The best shape of cluster for the ionic Hubbard model on the Bernal stack of honeycomb lattices at n = 1

Spin-½ electrons move on an infinite three-dimensional lattice with sites A, B, C and D in each cell. Each cell's bonds, with the far end's cell offset in brackets, are of three types:
  α (in the layers): A–B, B–A(1,0,0), B–A(0,1,0)
  β (in the layers): C–D, D–C(1,0,0), D–C(0,1,0)
  γ (between layers): B–C, C–B(0,0,1)
Coordination numbers are 3 for A and D, and 5 for B and C.

  H = −Σ_bonds t T_ij + Σ_sites [(U/2) q_i² + ε q_i],

with T_ij = Σ_σ (c†_iσ c_jσ + h.c.) and q_i = n_i − 1. Here t = 1 and U = 3; ε = −1 on A and C; ε = 1 on B and D. There is n = 1 electron per site, and e is the ground-state energy per site.

Which of these clusters of six sites gives the highest lower bound on e? Sites are named by position, so B100 is site B of cell (1,0,0).
  (a) B000 C000 B001 C001 D001 A010
  (b) C000 D000 B001 C001 D001 A011
  (c) B000 C000 D000 B001 A010 C010
  (d) B000 C000 D000 A010 B100 C100
  (e) B010 C010 D010 D100 A110 C110
  (f) C000 D000 B001 C001 A011 A101
  (g) A000 B000 C000 D000 A010 A100
  (h) D010 D100 A110 B110 C110 D110
  (i) B000 C000 D000 A010 B010 C010

Bounds are rounded outwards (lower ones down, upper ones up). Gaps come from the printed numbers.

Averaging a ground state over the lattice's symmetries keeps its energy and gives equivalent terms equal means. So if a cluster operator h has the same total coefficient, for each type of term, as one cell of H − μ Σ q_i, then 4e = ⟨h⟩, which is at least the lowest level λ of h over all sectors of particle number and Sᶻ. Each bound has its own best μ, and a cluster's means refer to a mixture of the lowest states of h with the right density. A cell has three α bonds, three β bonds and two γ bonds, so with the sites numbered as listed, equal weights are:
cluster | bonds | shape | weight of a bond (α, β, γ) | of a site (A, B, C, D)
(a) | α 16, β 45, γ 12 23 34 | path | 3, 3, 2/3 | 1, 1/2, 1/2, 1
(b) | α 36, β 12 45, γ 13 34 | tree | 3, 3/2, 1 | 1, 1, 1/2, 1/2
(c) | α 15, β 23 36, γ 12 24 | tree | 3, 3/2, 1 | 1, 1/2, 1/2, 1
(d) | α 14, β 23 36, γ 12 56 | path | 3, 3/2, 1 | 1, 1/2, 1/2, 1
(e) | α 15, β 23 36 46, γ 12 | path | 3, 1, 2 | 1, 1, 1/2, 1/2
(f) | α 35 36, β 12, γ 13 34 | tree | 3/2, 3, 1 | 1/2, 1, 1/2, 1
(g) | α 12 25 26, β 34, γ 23 | tree | 1, 3, 2 | 1/3, 1, 1, 1
(h) | α 34, β 15 25 56, γ 45 | tree | 3, 1, 2 | 1, 1, 1, 1/3
(i) | α 14 45, β 23 36, γ 12 56 | 6-ring | 3/2, 3/2, 1 | 1, 1/2, 1/2, 1

Upper bounds come from trial states. Uncorrelated sites, filled at random so as to minimize just the on-site terms, have energy 0. A Hartree–Fock state with no appreciable local spins and about equal densities on equivalent sites gives e ≤ −1.1803. Separate rods holding 3/4 of the bonds, in matrix-product states of bond dimension 50, give e ≤ −0.9418. A gap is the distance from a lower bound to −1.1803, relative to the energy 1.1803 gained over the uncorrelated sites.

Each bound is at its best μ. N lists the particle numbers in one optimal mixture, with uncertified probabilities.
cluster | equal weights | optimized weights | gap | N | seconds
(a) | −2.8359 | −2.5981 | 120% | 4 (0.02), 5 (0.31), 6 (0.34), 7 (0.31), 8 (0.02) | 0.5
(b) | −2.5416 | −2.5416 | 115% | 6 | 0.2
(c) | −2.4599 | −2.2543 | 91% | 5 (0.08), 6 (0.81), 7 (0.11) | 0.5
(d) | −2.4642 | −2.2573 | 91% | 5 (0.11), 6 (0.75), 7 (0.14) | 0.5
(e) | −2.3086 | −2.2489 | 91% | 5 (0.06), 6 (0.91), 7 (0.03) | 0.5
(f) | −2.2287 | −2.1659 | 84% | 6 (0.60), 7 (0.40) | 0.4
(g) | −2.0564 | −2.0564 | 74% | 6 (0.54), 7 (0.46) | 0.3
(h) | −2.0564 | −2.0564 | 74% | 5 (0.46), 6 (0.54) | 0.3
(i) | −2.1193 | −2.1193 | 80% | 6 | 0.2

Clusters (g) and (h) tie for best either way. More bonds do not settle it: (i) has 6, against 5 in (g). Reweighting helps (a) most, by 0.2378.

The weights of (a), at μ = 0, round to
  h = −3 T_16 − 3 T_45 − T_12 − T_34 + 1.5 q_6² + 1.51 q_1² − 0.01 q_3² − 0.01 q_2² + 1.51 q_4² + 1.5 q_5² − q_6 + 1.06 q_1 − 0.06 q_3 + 0.06 q_2 − 1.06 q_4 + q_5.
With 0, 1, 2, … electrons the lowest levels are about 6.00, 1.15, −3.57, −7.03, −10.390, −10.394, −10.395, −10.394, −10.390, −7.03, −3.57, 1.15, 6.00. The proved minimum gives e ≥ −10.3950/4 ≥ −2.5988. A separate certificate, not shown, has less rounded coefficients, and its own minimum over all particle numbers gives −2.5981.

For (g) the weights, at μ = 0.13, round to
  h = −3(T_12 + T_25 + T_26)/3 − 3 T_34 − 2 T_23 + 1.5(q_1² + q_5² + q_6²)/3 + 1.5 q_2² + 1.5 q_3² + 1.5 q_4² − 1.13(q_1 + q_5 + q_6)/3 + 0.87 q_2 − 1.13 q_3 + 0.87 q_4.
The levels are about 6.52, 1.07, −3.30, −5.22, −6.90, −7.61, −8.225, −8.225, −8.204, −6.55, −4.28, 0.23, 5.48. The proved minimum gives e ≥ −8.2255/4 ≥ −2.0564.

The gap 0.8761 of (g) splits among the terms of H by the difference of their uncertified means:
term | coefficient per site | mean in the bound | in the best trial state | part of the gap
T_ij on α bonds | −0.75 | 1.0119 | 0.9104 | 0.0761
T_ij on β bonds | −0.75 | 1.7701 | 0.9104 | 0.6448
T_ij on γ bonds | −0.5 | 0.7507 | 0.6212 | 0.0648
q_i² on A | 0.375 | 0.3354 | 0.5851 | 0.0936
q_i² on B | 0.375 | 0.4325 | 0.5404 | 0.0405
q_i² on C | 0.375 | 0.4315 | 0.5404 | 0.0408
q_i² on D | 0.375 | 0.4276 | 0.5851 | 0.0591
q_i on A | −0.25 | 0.2279 | 0.4126 | −0.0462
q_i on B | 0.25 | −0.1906 | −0.2842 | −0.0234
q_i on C | −0.25 | 0.1814 | 0.2842 | −0.0257
q_i on D | 0.25 | −0.2187 | −0.4126 | −0.0485
These approximate parts add up to 0.8759.

Two shapes can share H, each adding its own λ. Pairing (g) with (h) gives −1.5773, with (c) −1.8147, with (e) −1.8284, with (d) −1.8419, with (i) −1.8419 and with (b) −2.0556, and pairing it with (a) or (f) gains nothing at this precision.

Result: −1.5773 ≤ e ≤ −1.1803, a gap of 34%. The lower bound comes from pairing (g) with (h), by a separate certificate that is not shown.

With U set to zero, the optimized bounds become (a) −3.3316, (b) −3.2660, (c) −2.9944, (d) −2.9944, (e) −2.9944, (f) −2.8884, (g) −2.7959, (h) −2.7959 and (i) −2.8747, so the lead is unchanged.